Band minimum with Rashba spin–orbit coupling and a Zeeman term, in a rectangular lattice with plane group pg

A spin-½ particle in the infinite plane has H = p² + p₁σy − p₂σx + 0.4 σz + V, where p₁ and p₂ are the components of −i∇ along ∇x and across it (on the side of ∇y), and

V = −C₁ + 1.5 C₂ + C₃
C₁ = sin x sin y
C₂ = sin x cos y
C₃ = sin 2x cos y

The coordinates are the phases bᵢ·r of the cell's reciprocal basis, so ∇² = ∂x² + 1.5∂y², with energies in units of ħ²b₁²/2m. Reciprocal vectors G = (h, j) have integer entries, and |G|² = h² + 1.5j². Bound its least energy E₁ over all Bloch vectors. Γ is the point k = 0.

Bounds are rounded outwards (lower ones down, upper ones up), and squared distances are rounded up. Percentages come from the printed numbers.

Term by term V ≥ −(1×1 + 1.5×1 + 1×1) = −3.5, and subdividing the cell proves V ≥ v = −2.34. First bound E₀, the least energy of p² + V, whose eigenfunction is positive and so fully symmetric.

function | t = p² | mean square
f₁ = 1 | 0 | 1
f₂ = cos x | 1 | 1/2
f₃ = sin x sin y | 2.5 | 1/4
f₄ = sin x cos y | 2.5 | 1/4
f₅ = cos 2x | 4 | 1/2
f₆ = sin 2x cos y | 5.5 | 1/4
f₇ = cos 2y | 6 | 1/2
f₈ = sin 2y | 6 | 1/2
f₉ = cos x cos 2y | 7 | 1/4
f₁₀ = cos 3x | 9 | 1/2
f₁₁ = cos 2x cos 2y | 10 | 1/4
f₁₂ = cos 2x sin 2y | 10 | 1/4
f₁₃ = cos 3x cos 2y | 15 | 1/4

C₁f₁ = f₃
C₂f₁ = f₄
C₃f₁ = f₆
Vf₁ = −f₃ + 1.5 f₄ + f₆
C₁f₄ = (1/4) f₈ − (1/4) f₁₂
C₂f₄ = (1/4) f₁ − (1/4) f₅ + (1/4) f₇ − (1/4) f₁₁
C₃f₄ = (1/4) f₂ + (1/4) f₉ − (1/4) f₁₀ − (1/4) f₁₃
Vf₄ = 0.375 f₁ + 0.25 f₂ − 0.375 f₅ + 0.375 f₇ − 0.25 f₈ + 0.25 f₉ − 0.25 f₁₀ − 0.375 f₁₁ + 0.25 f₁₂ − 0.25 f₁₃

Orthogonal to f₁ and f₄, p² + V ≥ t + v ≥ 1 − 2.34 = −1.34. So E = −1.38 is a lower bound if the Schur complement of p² + V − E on f₁ and f₄ is nonnegative. Each other function lowers that by at most the product of its couplings over t + v − E, which leaves [[a, b], [b, c]], with
a = 1.38 − 0.25/1.54 − 0.25/4.54 ≥ 1.1625
c = 0.97 − 0.03125/0.04 − 0.0703125/3.04 − 0.1015625/5.04 − 0.015625/6.04 − 0.03125/8.04 − (13/256)/9.04 − 0.015625/14.04 ≥ 0.1322
b = 0.375
As a > 0 and ac ≥ b², E₀ ≥ −1.38. From above, f₁ + u f₄ has energy (0.75 u + 0.625 u²)/(1 + 0.25 u²), and u = −0.55 gives E₀ ≤ −0.207. More functions give −0.3688 ≤ E₀ ≤ −0.3687.

Without V the least energy is min [p² − √(p² + 0.16)] = −0.41, so E₁ ≥ −2.750. Multiplying the minimizing spinor plane wave by that eigenfunction gives E₁ ≤ E₀ − 0.41 ≤ −0.778. Completing squares, H = (p₁ + 0.5σy)² + (p₂ − 0.5σx)² − 0.5 + 0.4σz + V. A gauge field, even a matrix one, can't bring the kinetic energy below that of the spinor's modulus, so this diamagnetic inequality gives E₁ ≥ E₀ − 0.5 − 0.4 ≥ −1.269. Or give a share s of p² to the spin terms and the rest to V, and add the two parts' least energies. These rows include the best of s = 0.1, 0.2, …, 0.9:

s | spin part ≥ | lattice part ≥ | E₁ ≥
0.3 | −0.882 | −0.515 | −1.397
0.5 | −0.580 | −0.683 | −1.263
0.7 | −0.470 | −0.963 | −1.433

V's symmetries, with the spin turned to match and time reversed for each reflection, leave 1/2 of the zone, a quadrilateral with corners X = (1/2, 0), X′ = (−1/2, 0), S = (1/2, 1/2) and S′ = (−1/2, 1/2). Keep 142 spinor waves, and use H ≥ p² − |p| − 2.74 on the rest, with |p| ≥ |G| − max |k|, in a Schur complement at energy 0.7, to get a lower matrix. Cut the domain into cells, and let μ be the lower matrix's least eigenvalue at k, which is at most the lowest band there. For any point c, μ − |k − c|² is concave in k, so its least value at the corners bounds the whole cell. With rounded entries, eight triangles give E₁ ≥ −0.991:

corners | μ there | c | squared distance to c | least difference
(0, 0), X′, (0, 1/4) | −0.895, −0.910, −0.898 | (−0.26, 0.12) | 0.090, 0.080, 0.093 | −0.991
(0, 1/4), X′, (−1/2, 1/4) | −0.898, −0.910, −0.899 | (−0.26, 0.12) | 0.093, 0.080, 0.083 | −0.991
(0, 1/4), (−1/2, 1/4), S′ | −0.898, −0.899, −0.866 | (−0.25, 0.33) | 0.073, 0.073, 0.106 | −0.972
(0, 1/4), (0, 1/2), S′ | −0.898, −0.877, −0.866 | (−0.23, 0.36) | 0.072, 0.083, 0.103 | −0.970
(0, 1/4), S, (0, 1/2) | −0.898, −0.866, −0.877 | (0.23, 0.36) | 0.072, 0.103, 0.083 | −0.970
X, (0, 0), (0, 1/4) | −0.910, −0.895, −0.898 | (0.26, 0.12) | 0.080, 0.090, 0.093 | −0.991
X, (1/2, 1/4), (0, 1/4) | −0.910, −0.899, −0.898 | (0.26, 0.12) | 0.080, 0.083, 0.093 | −0.991
(1/2, 1/4), S, (0, 1/4) | −0.899, −0.866, −0.898 | (0.25, 0.33) | 0.073, 0.106, 0.073 | −0.972

Ritz's value at about (−0.461, 0), found by the bisection below, gives E₁ ≤ −0.909801. The slack is the distance to the best upper bound, as a share of E₀ − E₁ ≈ 0.541. Now bisect the worst cell repeatedly, each half keeping its parent's bound if that is better. Here the corner values and distances aren't rounded.

method | E₁ ≥ | slack | time
diamagnetic | −1.269 | 66% | –
sharing, s = 0.5 | −1.263 | 65% | –
two triangles | −1.233 | 60% | 42 ms
eight triangles | −0.990 | 15% | 0.3 s
30 triangles | −0.927 | 3.2% | 1.0 s
120 triangles | −0.91033 | 0.098% | 4.2 s
500 triangles | −0.909818 | 0.0031% | 16 s

So −0.909818 ≤ E₁ ≤ −0.909801. At Γ the band is at least −0.895, so the minimum isn't there. The spin terms gain between 1.31 and 1.32 times what they do without V. At other couplings:

spin–orbit terms times | E₀ − E₁ | without V | a near-best k
0.5 | [0.426, 0.427] | 0.400 | (0, 0)
1 | [0.541, 0.542] | 0.410 | (−0.46, 0)
1.5 | [0.917, 0.919] | 0.634 | (0, 0.13)